The transverse-field Ising model on a polyhedron of 10 triangles and 2 quadrilaterals, at Γ = 1.5

With Pauli matrices on 9 sites, H = C − Γ Σ Xᵢ and C = Σ J ZᵢZⱼ over 19 bonds:
J = −1 on the path 1–2–…–9, 1–3, 1–6, 1–7, 2–4, 2–9, 3–5, 3–6, 4–9, 5–8, 6–8, 7–9
Bound the lowest energy E₀.

Bounds are rounded outwards (lower ones down, upper ones up), and the values g(b) are rounded down before they are summed. Errors come from the printed bounds.

C is least, −19, in 2 configurations, such as all up. So −19 − 9×1.5 = −32.5 ≤ E₀ ≤ −19. Give each site half of its bonds' energy, of size at most ½Σ|J|. Xᵢ anticommutes with that, so E₀ ≥ −7×√(1.5² + 2²) − 2×√(1.5² + 2.5²) ≥ −23.331.

No off-diagonal element is positive, so E₀ ≥ min Hψ/ψ over configurations, for any ψ > 0 (Barta). Take ψ = r^(C/2) with r = 0.707. If flipping site i raises C by 2bᵢ, then Hψ/ψ = Σ g(bᵢ) with g(b) = −b/2 − 1.5×0.707ᵇ, which is at least −2.765 at b = 5, −2.375 at 4, −2.031 at 3, −1.75 at 2, −1.561 at 1, −1.5 at 0, −1.622 at −1, −2.001 at −2, −2.745 at −3, −4.004 at −4, −5.992 at −5. The worst configuration at each value of C:
C | configurations | down spins of the worst | Hψ/ψ
−19 | 2 | {} | 2g(5) + 7g(4) ≥ −22.155
−11 | 14 | {1…8} | 2g(5) + 2g(4) + 4g(2) + g(−4) ≥ −21.284
−9 | 4 | {3} | 3g(4) + g(3) + 4g(2) + g(−5) ≥ −22.148
−7 | 24 | {2,4} | g(5) + 2g(4) + 2g(2) + g(1) + g(0) + 2g(−2) ≥ −18.078
−5 | 40 | {2,3} | 2g(4) + g(3) + 2g(2) + 2g(0) + g(−2) + g(−3) ≥ −18.027
−3 | 86 | {2,7} | g(4) + 2g(3) + 2g(2) + 2g(0) + 2g(−4) ≥ −20.945
−1 | 64 | {1…5,7,8} | g(3) + 4g(2) + 2g(0) + g(−4) + g(−5) ≥ −22.027
1 | 72 | {2,4,7} | g(3) + 2g(2) + g(1) + g(0) + 3g(−2) + g(−4) ≥ −18.599
3 | 120 | {2,4,6} | 2g(2) + 3g(0) + g(−1) + 2g(−2) + g(−5) ≥ −19.616
5 | 58 | {2,5,7} | 2g(1) + 4g(0) + 3g(−4) ≥ −21.134
7 | 28 | {2,3,5,7} | 2g(0) + 2g(−1) + 4g(−2) + g(−4) ≥ −18.252
So Barta's bound is E₀ ≥ −22.155.

The eigenvector certifies −21.44796 ≤ E₀ ≤ −21.44795. It has mean X ≈ 0.37, and weight ≈ 0.73 on the 2 minima of C. Optimized Barta and Rayleigh bounds, with sizes counted after symmetry, and errors from that upper end relative to the 2.44795 that it gains below −19:
  log ψ ∝ C (1 parameter): −22.151 (29%) and −21.138 (13%)
  a weight per bond (6 parameters): −22.044 (24%) and −21.143 (12%)
  + ZᵢZⱼ at distance 2 (13 parameters): −21.702 (10%) and −21.349 (4.0%)
  + any function of each bᵢ (22 parameters): −21.484 (1.5%) and −21.4402 (0.32%)
Minimizing ⟨H⟩ subject only to ⟨O†O⟩ ≥ 0 needs no enumeration. It gives −21.785 (14%; 43 moments) with O spanned by 1 and single Paulis, −21.785 (14%; 108 moments) with bond ZZ too and −21.475 (1.1%; 749 moments, 0.8 s) with all bond strings.

The two simple lower bounds at other fields, each retuned:
Γ | anticommutation ≥ | r | Barta ≥ | E₀ ≤
0.25 | −19.14 | 0.48 | −19.11 | −19.06
1 | −21.04 | 0.645 | −20.44 | −20.07
3 | −33.05 | 0.8274 | −31.17 | −29.58
10 | −92.01 | 0.9485 | −91.04 | −90.51